Three charges in a plane, odd under reflection: a lower bound from the local energy, built term by term

Particles 1, 2 and 3 move in the xy plane with masses 1, 1 and 1 and charges −1, −1 and 2, and their centre of mass is at rest. The distances of 1 and 2 from 3 are a and b, and from each other u. Throughout, ∇² stands for Σ∇ᵢ²/mᵢ and ∇f·∇g for Σ∇ᵢf·∇ᵢg/mᵢ, summed over the moving particles. E is the lowest level with orbital angular momentum 0 whose spatial wave function is odd under y → −y. In units with ħ = 1, in which the Coulomb energy of unit charges at unit distance is 1,
  H = −∇²/2 + V, with V = −2/a − 2/b + 1/u.
A large variational calculation gives E ≈ −0.644934 (computed), and the continuum for this symmetry starts at −4/9 (the symmetry rules out s orbitals). The task is to prove a lower bound without a basis set.

The configurations are |a − b| ≤ u ≤ a + b. The cosines of the triangle's angles at 1, 2 and 3 are c₁ = (a² + u² − b²)/(2au), c₂ = (b² + u² − a²)/(2bu) and c = (a² + b² − u²)/(2ab). The Cartesian coordinates x₁, y₁, x₂, y₂ are measured from 3. The lowest state is unique and has no nodes beyond those that its symmetry forces, so it is χ times a function of a, b and u that is symmetric in a and b, where χ = x₁y₂ − y₁x₂. As ∇²χ = 0, ∇²(χf) = χΔf, where Δf = ∇²f + 2∇χ·∇f/χ. Then
  |∇a|² = 2, |∇b|² = 2, |∇u|² = 2, ∇a·∇b = c, ∇a·∇u = c₁, ∇b·∇u = c₂, Δa = 6/a, Δb = 6/b, Δu = 6/u.

The local energy of φ = χ exp(−S) is
  W = Hφ/φ = V + ΔS/2 − |∇S|²/2.
For any state ψ of this form, integration by parts gives ⟨ψ|H − W|ψ⟩ = ∫|∇ψ − ψ∇φ/φ|²/2 ≥ 0, so E ≥ inf W (Barta's inequality). Here S must be finite inside the region. It may have cusps, but no kink across a surface, which would add a delta function to W. W is concave in the coefficients of S, so optimizing them is a convex problem with one constraint for each configuration, and only a few constraints are active. Adding a multiple of f to S changes W at the rate Δf/2 − ∇S·∇f. It can raise the best bound by at most its coefficient times the sum of these rates, weighted by the active constraints' Lagrange multipliers. Limits are for ε → 0⁺. Where W diverges, the constraint is that its leading coefficient is not negative, and the rates are those of that coefficient. The rates use the printed coefficients. Multipliers and optimized values are only computed. The multipliers add up to 1, apart from those where W diverges, and negligible ones are left out. “Proved” means that W ≥ the bound, with its denominators cleared, was verified rigorously for all configurations by Bernstein subdivision. Proved bounds are rounded down, and the gaps and their percentages come from the bounds and E as printed.

Start with S = α(a + b) + βu, for which
  W = (3α − 2)/a + (3α − 2)/b + (3β + 1)/u − 2α² − β² − α²c − αβc₁ − αβc₂.
With β = 0 and α = 0.67, E ≥ −1.35 is proved, which leaves a gap of 0.71 to the computed E.
At the optimum, the active constraints are:
  (1) a = 1/ε + 5, b = 5, u = 1/ε (particle 1 far away, in line on the same side of 3): W → −3α² − β² + 3α/5 − 2/5, multiplier 1
  (2) a = 5 + ε, b = ε, u = 5 (particle 2 at 3, in line on the same side of 3): εW → 3α − 2, multiplier 1.1
Constraint (1) lies on a = 1/ε + b, u = 1/ε, where
  W → (3α − 2)/b − (1.5α + 0.5β)² − 3(α − β)²/4.

Each new term comes from a scan of simple ones, with constants sized from the variational wave function. Every candidate in turn is added, with all the coefficients roughly optimized, and one is picked by how much of the gap it closes, with a penalty for a long Δf. The other candidates shown are sampled afterwards, favouring those that gain, but leaving out any that beat it or nearly tie. Pairs of the candidates shown are tried too, though some may be skipped. A pair is kept only if it looks clearly better than those tried that include the term picked and have no tiny coefficient. The search also tries dropping a term that it added earlier, or changing any constant in it. These tries are reported only when they are adopted.

Round 1. About 120 candidates are tried for a term γf, including these:
  f = ln(10 + a) + ln(10 + b), Δf = 6/(a(10 + a)) − 2/(10 + a)² + 6/(b(10 + b)) − 2/(10 + b)².
  f = ln(1 + a) + ln(1 + b), Δf = 6/(a(1 + a)) − 2/(1 + a)² + 6/(b(1 + b)) − 2/(1 + b)².
  f = ln(20 + a² + u²) + ln(20 + b² + u²), Δf = 32/(20 + a² + u²) − 8a²/(20 + a² + u²)² − 8u²/(20 + a² + u²)² − 8auc₁/(20 + a² + u²)² + 32/(20 + b² + u²) − 8b²/(20 + b² + u²)² − 8u²/(20 + b² + u²)² − 8buc₂/(20 + b² + u²)².
  f = (b − u)/(1 + a) + (a − u)/(1 + b), Δf = 6/(b(1 + a)) − 6/(u(1 + a)) − 6(b − u)/(a(1 + a)²) + 2(c₁ − c)/(1 + a)² + 4(b − u)/(1 + a)³ + 6/(a(1 + b)) − 6/(u(1 + b)) − 6(a − u)/(b(1 + b)²) + 2(c₂ − c)/(1 + b)² + 4(a − u)/(1 + b)³.
  f = au/(a + u) + bu/(b + u).
The rates are left out, because not all their weighted sums are reliable.
With all the coefficients optimized again:
  f | best γ | bound
  ln(10 + a) + ln(10 + b) | 9.2 | −0.79
  ln(1 + a) + ln(1 + b) | 1.1 | −0.84
  ln(20 + a² + u²) + ln(20 + b² + u²) | no gain (meaning under about 1% of what is left to gain)
  (b − u)/(1 + a) + (a − u)/(1 + b) | no gain
  au/(a + u) + bu/(b + u) | 0.25 | −1.08
Keep ln(10 + a) + ln(10 + b), so that S = α(a + b) + βu + γ(ln(10 + a) + ln(10 + b)).
With γ = 9, β = 0.2 and α = −0.15, E ≥ −0.796 is proved, which leaves a gap of 0.15.
At the optimum, the active constraints are:
  (1) a = 5.65, b = 1.32, u = 4.82 (46° apart as seen from 3): multiplier 0.86
  (2) a = 1/ε + 1.35, b = 1.35, u = 1/ε + 2.7 (particle 1 far away, in line on opposite sides of 3): multiplier 0.14
Constraint (2) lies on a = 1/ε + 0.5ℓ, b = 0.5ℓ, u = 1/ε + ℓ for some ℓ, where
  W → 2(3α − 2)/ℓ + 6γ/(ℓ(10 + 0.5ℓ)) − γ/(10 + 0.5ℓ)² − (0.5α + 0.5β − 0.5γ/(10 + 0.5ℓ))² − 3(α + β + γ/(10 + 0.5ℓ))²/4.

Round 2. About 120 candidates are tried for a term δf, including these:
  f = b²/(10 + a + u)² + a²/(10 + b + u)².
  f = (a − u)/(30 + a + u) + (b − u)/(30 + b + u).
  f = 1/(30 + a + u) + 1/(30 + b + u), Δf = −6/(a(30 + a + u)²) − 6/(u(30 + a + u)²) + 4(2 + c₁)/(30 + a + u)³ − 6/(b(30 + b + u)²) − 6/(u(30 + b + u)²) + 4(2 + c₂)/(30 + b + u)³.
  f = u/(2 + a + b), Δf = 6/(u(2 + a + b)) − 2(c₁ + c₂)/(2 + a + b)² − 6u/(a(2 + a + b)²) − 6u/(b(2 + a + b)²) + 4u(2 + c)/(2 + a + b)³.
  f = ab/(a + b + u), Δf = 6a/(b(a + b + u)) + 6b/(a(a + b + u)) + 2c/(a + b + u) − 2a(5 + c + c₂)/(a + b + u)² − 6ab/(u(a + b + u)²) − 2b(5 + c + c₁)/(a + b + u)² + 4ab(3 + c + c₁ + c₂)/(a + b + u)³.
With all the coefficients optimized again:
  f | rates at (1), (2) | weighted sum | best δ | bound
  b²/(10 + a + u)² + a²/(10 + b + u)² | −0.043, 0 | −0.037 | −3.9 | −0.734
  (a − u)/(30 + a + u) + (b − u)/(30 + b + u) | −0.0073, 0 | −0.0063 | −1.4 | −0.790
  1/(30 + a + u) + 1/(30 + b + u) | −0.000084, 0 | −0.000072 | no gain
  u/(2 + a + b) | 0.059, 0 | 0.051 | 1.4 | −0.750
  ab/(a + b + u) | 0.25, 0.29 | 0.26 | 0.54 | −0.714
Keep ab/(a + b + u), so that S = α(a + b) + βu + γ(ln(10 + a) + ln(10 + b)) + δab/(a + b + u).
With δ = 0.55, γ = 4, β = 0.16 and α = 0.09, E ≥ −0.716 is proved, which leaves a gap of 0.071.
At the optimum, the active constraints are:
  (1) a = 4.84, b = 1.9, u = 4.57 (70° apart as seen from 3): multiplier 0.95
  (2) a = 0.7, b = 0.7, u = 1.4 (in line on opposite sides of 3): multiplier 0.05
Constraint (2) lies on a = 0.5u, b = 0.5u, where
  W = (192α + 48β + 21δ − 112)/(16u) + 12γ/(u(10 + 0.5u)) − 2γ/(10 + 0.5u)² − (α/2 + β/2 + δ/16 + γ/(2(10 + 0.5u)))² − 3(α + β + δ/8 + γ/(10 + 0.5u))²/4.

Round 3. About 120 candidates are tried for a term ηf, including these:
  f = ln(10 + a + u) + ln(10 + b + u), Δf = 6/(a(10 + a + u)) + 6/(u(10 + a + u)) − 2(2 + c₁)/(10 + a + u)² + 6/(b(10 + b + u)) + 6/(u(10 + b + u)) − 2(2 + c₂)/(10 + b + u)².
  f = u²/(10 + a + b)², Δf = 16/(10 + a + b)² − 12u²/(a(10 + a + b)³) − 12u²/(b(10 + a + b)³) − 8u(c₁ + c₂)/(10 + a + b)³ + 12u²(2 + c)/(10 + a + b)⁴.
  f = u²/(2 + a + b)², Δf = 16/(2 + a + b)² − 12u²/(a(2 + a + b)³) − 12u²/(b(2 + a + b)³) − 8u(c₁ + c₂)/(2 + a + b)³ + 12u²(2 + c)/(2 + a + b)⁴.
  f = ln(5 + a + b − u), Δf = 6/(a(5 + a + b − u)) + 6/(b(5 + a + b − u)) − 6/(u(5 + a + b − u)) − 2(3 + c − c₁ − c₂)/(5 + a + b − u)².
  f = u²/(2 + a + b), Δf = 16/(2 + a + b) − 6u²/(a(2 + a + b)²) − 6u²/(b(2 + a + b)²) − 4u(c₁ + c₂)/(2 + a + b)² + 4u²(2 + c)/(2 + a + b)³.
One more from the sample is left out, because its weighted sum of rates is unreliable.
With all the coefficients optimized again:
  f | rates at (1), (2) | weighted sum | best η | bound
  ln(10 + a + u) + ln(10 + b + u) | −0.031, 0.68 | 0.0046 | no gain
  u²/(10 + a + b)² | 0.0099, 0.0058 | 0.0097 | 3.2 | −0.690
  u²/(2 + a + b)² | 0.070, −0.56 | 0.039 | 0.18 | −0.711
  ln(5 + a + b − u) | −0.092, 1.3 | −0.022 | −0.53 | −0.706
  u²/(2 + a + b) | 0.35, −0.39 | 0.31 | 0.086 | −0.694
Keep u²/(10 + a + b)², so that S = α(a + b) + βu + γ(ln(10 + a) + ln(10 + b)) + δab/(a + b + u) + ηu²/(10 + a + b)².
With η = 3.2, δ = 0.57, γ = 3.5, β = 0.06 and α = 0.156, E ≥ −0.691 is proved, which leaves a gap of 0.046.
At the optimum, the active constraints are:
  (1) a = 5.18, b = 2.07, u = 4.43 (58° apart as seen from 3): multiplier 0.69
  (2) a = 2.34, b = 2.27, u = 3.6 (103° apart as seen from 3): multiplier 0.19
  (3) a = 8.35, b = 1.15, u = 9.5 (in line on opposite sides of 3): multiplier 0.12
  (4) a = 0.5ε, b = 0.5ε, u = ε (both at 3, in line on opposite sides of 3): εW → 12α + 3β + 6γ/5 + 21δ/16 − 7, multiplier 0.015

Round 4. About 120 candidates are tried for a term ζf, including these:
  f = u²/(20 + a + b), Δf = 16/(20 + a + b) − 6u²/(a(20 + a + b)²) − 6u²/(b(20 + a + b)²) − 4u(c₁ + c₂)/(20 + a + b)² + 4u²(2 + c)/(20 + a + b)³.
  f = au/(3 + a + u)² + bu/(3 + b + u)².
  f = a²/(10 + a + b + u) + b²/(10 + a + b + u).
  f = (b − u)/(1 + a) + (a − u)/(1 + b).
With all the coefficients optimized again:
  f | rates at (1), (2), (3), (4) | weighted sum | best ζ | bound
  u²/(20 + a + b) | 0.144, −0.0153, −0.789, 0 | 0.0018 | no gain
  au/(3 + a + u)² + bu/(3 + b + u)² | −0.026, −0.020, 0.047, 0 | −0.016 | −1.7 | −0.680
  a²/(10 + a + b + u) + b²/(10 + a + b + u) | −0.19, 0.29, 0.29, 0 | −0.041 | −0.15 | −0.685
  (b − u)/(1 + a) + (a − u)/(1 + b) | −0.39, 0.41, 1.4, 6 | 0.067 | 0.094 | −0.687
Keep au/(3 + a + u)² + bu/(3 + b + u)², so that S = α(a + b) + βu + γ(ln(10 + a) + ln(10 + b)) + δab/(a + b + u) + ηu²/(10 + a + b)² + ζ(au/(3 + a + u)² + bu/(3 + b + u)²).
With ζ = −1.7, η = 2.2, δ = 0.6, γ = 5, β = 0.11 and α = 0.061, E ≥ −0.683 is proved, which leaves a gap of 0.038.
At the optimum, the active constraints are:
  (1) a = 4.97, b = 2.13, u = 4.5 (65° apart as seen from 3): multiplier 0.83
  (2) a = 6.65, b = 1.15, u = 7.8 (in line on opposite sides of 3): multiplier 0.15
  (3) a = 0.5, b = 0.5, u = 1 (in line on opposite sides of 3): multiplier 0.02
  (4) a = 3 + ε, b = 3, u = ε (particles 1 and 2 together): εW → 3β − 3δ/4 + ζ/2 + 1, multiplier 0.01

Round 5. About 60 candidates are tried for a term κf, including these:
  f = ln(20 + a² + b² + u²), Δf = 12(80 + 3a² + 3b² + 3u²)/(20 + a² + b² + u²)².
  f = 1/(2 + a + b), Δf = −6/(a(2 + a + b)²) − 6/(b(2 + a + b)²) + 4(2 + c)/(2 + a + b)³.
  f = u/(10 + a + b), Δf = 6/(u(10 + a + b)) − 2(c₁ + c₂)/(10 + a + b)² − 6u/(a(10 + a + b)²) − 6u/(b(10 + a + b)²) + 4u(2 + c)/(10 + a + b)³.
  f = ln(2 + a − b + u) + ln(2 − a + b + u).
One more from the sample is left out, because its weighted sum of rates is unreliable.
With all the coefficients optimized again:
  f | rates at (1), (2), (3), (4) | weighted sum | best κ | bound
  ln(20 + a² + b² + u²) | −0.058, −0.062, 0.92, 0 | −0.039 | −0.48 | −0.671
  1/(2 + a + b) | 0.014, −0.016, −1.1, 0 | −0.013 | −1.0 | −0.675
  u/(10 + a + b) | 0.0139, −0.0999, 0.0522, 0.188 | −0.00052 | no gain
  ln(2 + a − b + u) + ln(2 − a + b + u) | −0.045, −0.31, 0.25, 3 | −0.049 | −0.021 | −0.679
Keep ln(20 + a² + b² + u²), so that S = α(a + b) + βu + γ(ln(10 + a) + ln(10 + b)) + δab/(a + b + u) + ηu²/(10 + a + b)² + ζ(au/(3 + a + u)² + bu/(3 + b + u)²) + κ ln(20 + a² + b² + u²).
With κ = −0.5, ζ = −2.2, η = 2.5, δ = 0.48, γ = 5, β = 0.154 and α = 0.143, E ≥ −0.672 is proved, which leaves a gap of 0.027.

So far, S = 0.143(a + b) + 0.154u + 5(ln(10 + a) + ln(10 + b)) + 0.48ab/(a + b + u) + 2.5u²/(10 + a + b)² − 2.2(au/(3 + a + u)² + bu/(3 + b + u)²) − 0.5 ln(20 + a² + b² + u²)
gives E ≥ −0.672. The gap is 3.8% of the first one, and 13% of the binding energy. Optimized, all the terms give −0.671, and leaving out one that was added earlier would give:
  without ln(10 + a) + ln(10 + b): −1.03
  without ab/(a + b + u): −0.713
  without u²/(10 + a + b)²: −0.691
  without au/(3 + a + u)² + bu/(3 + b + u)²: −0.690

The search went further. Those steps are left out, as each gained little or was not proved, but they did lead to a better bound. The best one proved is E ≥ −0.668, which leaves a gap of 0.023, and comes from
  S = 0.171(a + b) + 0.12u + 4.7(ln(10 + a) + ln(10 + b)) + 0.4ab/(a + b + u) + 2.9u²/(10 + a + b)² − 2.1(au/(3 + a + u)² + bu/(3 + b + u)²) − 0.4 ln(20 + a² + b² + u²) − 0.05(a − b)²/(10 + a + b).